Temple and Lehmann bounds for a sum of two powers in the s wave

In the continuum in three dimensions, H = −∇² + V(r) (ħ = 1, mass ½), with V(r) = r + 4√r. Bound the lowest level E with ℓ = 0, using N-term polynomials in r times r e^(−1.25r) or in r² times r e^(−0.5r²) as reduced radial functions. Errors are relative to the kinetic energy.

Bounds are rounded outwards (lower ones down, upper ones up), and Temple's parameter ρ is rounded down. Errors and the gap come from the printed numbers.

Temple's bound, E ≥ ⟨H⟩ − σ²/(ρ − ⟨H⟩) with σ² = ⟨H²⟩ − ⟨H⟩², follows from (H − E)(H − ρ) ≥ 0. It needs a ρ above ⟨H⟩ and no higher than the rest of this sector's spectrum. Interval arithmetic shows V ≥ 12.184 − 0.016641/sinh²(0.43r) − 8.96217696 sech²(0.43r). That Pöschl–Teller potential, a constant plus α²s(s − 1)/sinh²(αr) − α²b(b + 1) sech²(αr) with α = 0.43, s = 0.9 and b = 6.48, adds −α²(b − s − 2n)² to that constant for n nodes. It therefore has its second level at 12.184 − (0.43·3.58)² ≈ 9.814, so take ρ = 9.8. For reference, node counting gives 6.7481299 < E < 6.7481300, with a kinetic energy near 1.57. The tables give the N-term Ritz upper bound, that state's variance and Temple bound, and Lehmann's lower bound. Brackets give errors from the middle of the node count's interval.

For u = r e^(−1.25r), Hu/u = 2.5/r − 1.5625 + 4√r + r. ⟨1/r⟩ = 5/4 = 1.25, ⟨√r⟩ = 3√10 √π/16 ≈ 1.05093585 and ⟨r⟩ = 6/5 = 1.2, so ⟨H⟩ ≈ 6.966243. The square is 6.25/r² − 7.8125/r + 20/√r + 7.44140625 − 12.5√r + 12.875r + 8r^(3/2) + r², so ⟨H²⟩ ≈ 19.5313 − 9.7656 + 21.0187 + 7.4414 − 13.1367 + 15.4500 + 11.7705 + 1.9200 ≈ 54.230 and σ² ≈ 5.701. Temple subtracts 5.701/2.834 ≈ 2.012.
With u normalized and ru added, the matrices of 1, H and H² are S ≈ [[1, 1.2], [1.2, 1.92]], H ≈ [[6.96624, 8.43024], [8.43024, 15.4334]] and G ≈ [[54.2295, 56.5933], [56.5933, 133.288]]. From the unrounded entries, Ritz's equation is λ² − 17.8668λ + 75.9252 ≈ 0. Lehmann's bound, the best Temple bound in the span, is the root below ρ of det(G − ρH − λ(H − ρS)), here λ² − 49.8804λ + 283.002 ≈ 0.
N | Ritz | its σ² | its Temple bound | Lehmann
1 | 6.97 (14%) | 5.70 | 4.95 (115%) | 4.95 (115%)
2 | 6.97 (14%) | 6.44 | 4.69 (131%) | 6.52 (15%)
3 | 6.811 (4.0%) | 1.015 | 6.47 (18%) | 6.726 (1.4%)
4 | 6.7540 (0.37%) | 0.115 | 6.716 (2.0%) | 6.7382 (0.63%)
6 | 6.7501 (0.13%) | 0.135 | 6.705 (2.7%) | 6.7437 (0.28%)
8 | 6.748187 (0.0036%) | 0.00154 | 6.74768 (0.029%) | 6.74785 (0.018%)
At N = 8 (50 ms), the Ritz state's innermost 1% of probability carries 41% of σ², and its outermost 1% carries 43%. The node count's ρ = 9.99 would take Lehmann's bound to 6.748069 (0.0039%).

For u = r e^(−0.5r²), Hu/u = 3 + 4√r + r − r². ⟨√r⟩ ≈ 1.037051, ⟨r⟩ = 2/√π ≈ 1.128379 and ⟨r²⟩ = 3/2 = 1.5, so ⟨H⟩ ≈ 6.776583. The square is 9 + 24√r + 22r + 8r^(3/2) − 5r² − 8r^(5/2) − 2r³ + r⁴, so ⟨H²⟩ ≈ 9.00000 + 24.88922 + 24.82434 + 10.22766 − 7.50000 − 14.51871 − 4.51352 + 3.75000 ≈ 46.15899 and σ² ≈ 0.23691. Temple subtracts 0.23691/3.0234 ≈ 0.07836.
Adding r²u gives S ≈ [[1, 1.5], [1.5, 3.75]], H ≈ [[6.77658, 10.2661], [10.2661, 30.8585]] and G ≈ [[46.159, 71.03], [71.03, 266.491]]. From the unrounded entries, Ritz's equation is λ² − 16.9816λ + 69.1481 ≈ 0. Lehmann's is λ² − 18.6096λ + 79.7931 ≈ 0.
N | Ritz | its σ² | its Temple bound | Lehmann
1 | 6.777 (1.8%) | 0.237 | 6.698 (3.2%) | 6.698 (3.2%)
2 | 6.775 (1.7%) | 0.228 | 6.699 (3.1%) | 6.699 (3.1%)
3 | 6.75269 (0.29%) | 0.07524 | 6.727 (1.3%) | 6.732 (1.0%)
4 | 6.7509 (0.18%) | 0.0526 | 6.733 (0.96%) | 6.734 (0.90%)
6 | 6.74883 (0.045%) | 0.0217 | 6.7417 (0.41%) | 6.7420 (0.39%)
8 | 6.74841 (0.018%) | 0.0116 | 6.7446 (0.22%) | 6.7447 (0.22%)
At N = 8 (50 ms), the Ritz state's innermost 1% of probability carries 44% of σ², and its outermost 1% carries 6%.

With ρ = 9.8, the tables give at best 6.74785 ≤ E ≤ 6.748187, a gap of 0.021%.